Electrons at fillings 1/7, 2/7 and 3/7 of the lowest Landau level, near a weaker dielectric

Spin-polarized electrons on the infinite plane are confined to the lowest Landau level, with ν particles per flux quantum. Lengths are in magnetic lengths ℓ, and energies in e²/ℓ. A half-space with 0.25 times the host's permittivity begins at distance 1.5, which gives each unit charge an image 0.6. The pair potential is v(r) = 1/r + 0.6/√(r² + 9), with transform v̂(k) = 2π(1 + 0.6 exp(−3k))/k. We bound ε, the least interaction energy per particle less the uniform mean field, in this projected model.

Bounds are rounded outwards: lower ones and their terms down, and upper ones (the trial states' energies) up. Gaps and percentages come from the printed numbers.

The guiding centres Rⱼ have a structure factor s = ⟨|Σⱼ exp(ik·Rⱼ)|²⟩/N ≥ 0, averaged over angles and without the mean density's peak. Write x = k² and [f] = ∫s f exp(−x/2) dx. A particle has on average aₘ = 2ν − 2(−1)ᵐ + [Lₘ] ≥ 0 partners of relative angular momentum m, with Laguerre's Lₘ(x). The statistics make aₘ = 0 for even m. With U = v̂/(4π), ε = ε₀ + [U]/2, where ε₀ = −½∫U exp(−x/2) dx = −0.71804, rounded down. Since s ≥ 0, any W ≤ U has [W] ≤ [U]. A certificate is a W whose moment the constraints bound from below. Interval arithmetic proves each inequality for all x > 0.

Those are the pair constraints. For three-fermion operators O, ⟨O†O + OO†⟩ ≥ 0 gives matrix conditions on the same unknowns. T2 is for a pair with odd m and a hole with angular momentum j about it, up to some m + j. Its diagonal is aₘ/4 + [ψ] ≥ 1, where ψ = 2(i!/(i + l)!) xˡ Lᵢ⁽ˡ⁾(x)² exp(−x/2), i = min(m, j) and l = |m − j|. T1 is for three particles, up to some total angular momentum, and starts with 3a₁ + a₃ ≥ 16 − 16/(3ν).

ν = 1/7. Use T2 for m = 3 and j = 4, with ψ = (1/2)x(4 − 6x + 2x² − (1/6)x³)² exp(−x/2).
W = 0.525L₀ + 0.132L₁ + 0.043L₂ + 0.01325L₃ + 0.005ψ = 0.71325 − 0.25775x + 0.08275x²/2 − 0.01325x³/6 + 0.005ψ ≤ U

x | 0.5 | 1 | 1.5 | 2 | 4 | 7 | 10.6 | 15
U | 0.7580 | 0.5149 | 0.4145 | 0.3566 | 0.2504 | 0.1890 | 0.1536 | 0.1291
W | 0.5966 | 0.4947 | 0.4143 | 0.3489 | 0.2053 | 0.1832 | 0.1472 | −0.4795

So [W] = 0.8505 − 1.4265ν + 0.132a₁ + 0.012a₃ + 0.005(a₃/4 + [ψ] − 1), and ε ≥ −0.71804 + 0.32335 = −0.39469.

ν = 2/7.
W = 0.4909L₀ + 0.1013L₁ + 0.0312L₂ + 0.0096L₃ + 0.0023L₄ + 0.0004L₅ = 0.6357 − 0.2037x + 0.0778x²/2 − 0.0228x³/6 + 0.0043x⁴/24 − 0.0004x⁵/120 ≤ U

x | 0.5 | 1 | 2.2 | 4 | 7.8 | 10 | 15 | 20.1
U | 0.7580 | 0.5149 | 0.3395 | 0.2504 | 0.1791 | 0.1581 | 0.1291 | 0.1115
W | 0.5431 | 0.4673 | 0.3394 | 0.2426 | 0.1772 | 0.1470 | 0.0468 | −0.2927

So [W] = 0.8262 − 1.2714ν + 0.1013a₁ + 0.0096a₃ + 0.0004a₅, and ε ≥ −0.71804 + 0.23147 = −0.48657.

ν = 3/7.
W = 0.45L₀ + 0.079L₁ + 0.02L₂ + 0.006L₃ = 0.555 − 0.137x + 0.038x²/2 − 0.006x³/6 ≤ U

x | 0.5 | 1 | 2 | 2.9 | 4 | 6.4 | 10 | 15
U | 0.7580 | 0.5149 | 0.3566 | 0.2947 | 0.2504 | 0.1977 | 0.1581 | 0.1291
W | 0.4911 | 0.4360 | 0.3490 | 0.2931 | 0.2470 | 0.1943 | 0.0850 | −0.6000

So [W] ≥ 0.31561 + 0.061a₁ + 0.006(3a₁ + a₃ − 32/9), and ε ≥ −0.71804 + 0.15780 = −0.56024.

Upper bounds come from Hartree–Fock states. Uniform occupation gives νε₀, and each density wave adds its direct energy less its exchange.

State | ν = 1/7 | ν = 2/7 | ν = 3/7
uniform occupation | −0.1025 | −0.2051 | −0.3077
stripes | −0.3130 (period 6) | −0.4145 (period 4.6) | −0.4860 (period 4.2)
triangular Wigner crystal | −0.3606 | −0.4534 | −0.5070
triangular crystal of 2-particle bubbles | −0.2468 | −0.4009 | −0.4897

Optimized lower bounds follow, first from the pair constraints up to a given m, and last with one group of them left out.

Constraints | ν = 1/7 | ν = 2/7 | ν = 3/7 | Time
s ≥ 0 alone | −0.7181 | −0.7181 | −0.7181 | –
m ≤ 1 | −0.4358 | −0.5038 | −0.5650 | 0.03 s
m ≤ 3 | −0.3945 | −0.4873 | −0.5629 | 0.04 s
m ≤ 5 | −0.3801 | −0.4862 | −0.5609 | 0.05 s
m ≤ 7 | −0.3746 | −0.4857 | −0.5609 | 0.05 s
m ≤ 11 | −0.3724 | −0.4855 | −0.5604 | 0.07 s
m ≤ 15 | −0.3723 | −0.4853 | −0.5604 | 0.1 s
m ≤ 19 | −0.3723 | −0.4852 | −0.5604 | 0.1 s
pairs and T1 to 15 | −0.3723 | −0.4852 | −0.5576 | 0.2 s
pairs and T2 to 4 | −0.3723 | −0.4852 | −0.5601 | 0.2 s
pairs and T2 to 10 | −0.3723 | −0.4807 | −0.5462 | 0.2 s
pairs and T1 to 15 and T2 to 16 | −0.3720 | −0.4780 | −0.5447 | 1.3 s
m ≤ 19 without the statistics' zeros | −0.3723 | −0.4859 | −0.5620 | –
m ≤ 19 without aₘ ≥ 0 | −0.4963 | −0.5333 | −0.5702 | –

With gaps relative to the best trial state's gain over uniform occupation:
At ν = 1/7, −0.3720 ≤ ε ≤ −0.3606 (4.4%); T1 and T2 close 2.6% of the gap that pairs leave.
At ν = 2/7, −0.4780 ≤ ε ≤ −0.4534 (9.9%); T1 and T2 close 23% of the gap that pairs leave.
At ν = 3/7, −0.5447 ≤ ε ≤ −0.5070 (19%); T1 and T2 close 29% of the gap that pairs leave.

The first amplitudes at the relaxations' optima are uncertified, and 0 means under 0.0005.

m | 1 | 3 | 5 | 7
pseudopotential Vₘ | 0.594 | 0.401 | 0.326 | 0.282
ν = 1/7: aₘ with pair constraints | 0 | 0 | 0 | 0
with T1 and T2 | 0 | 0 | 0 | 0
in the best trial state | 0 | 0.01 | 0.10 | 0.39
ν = 2/7: aₘ with pair constraints | 0 | 0 | 2.73 | 3.58
with T1 and T2 | 0 | 0.59 | 2.40 | 1.14
in the best trial state | 0.13 | 0.90 | 1.81 | 1.74
ν = 3/7: aₘ with pair constraints | 0 | 2.89 | 3.65 | 0
with T1 and T2 | 0.24 | 3.04 | 1.84 | 0.90
in the best trial state | 0.74 | 2.22 | 2.08 | 1.27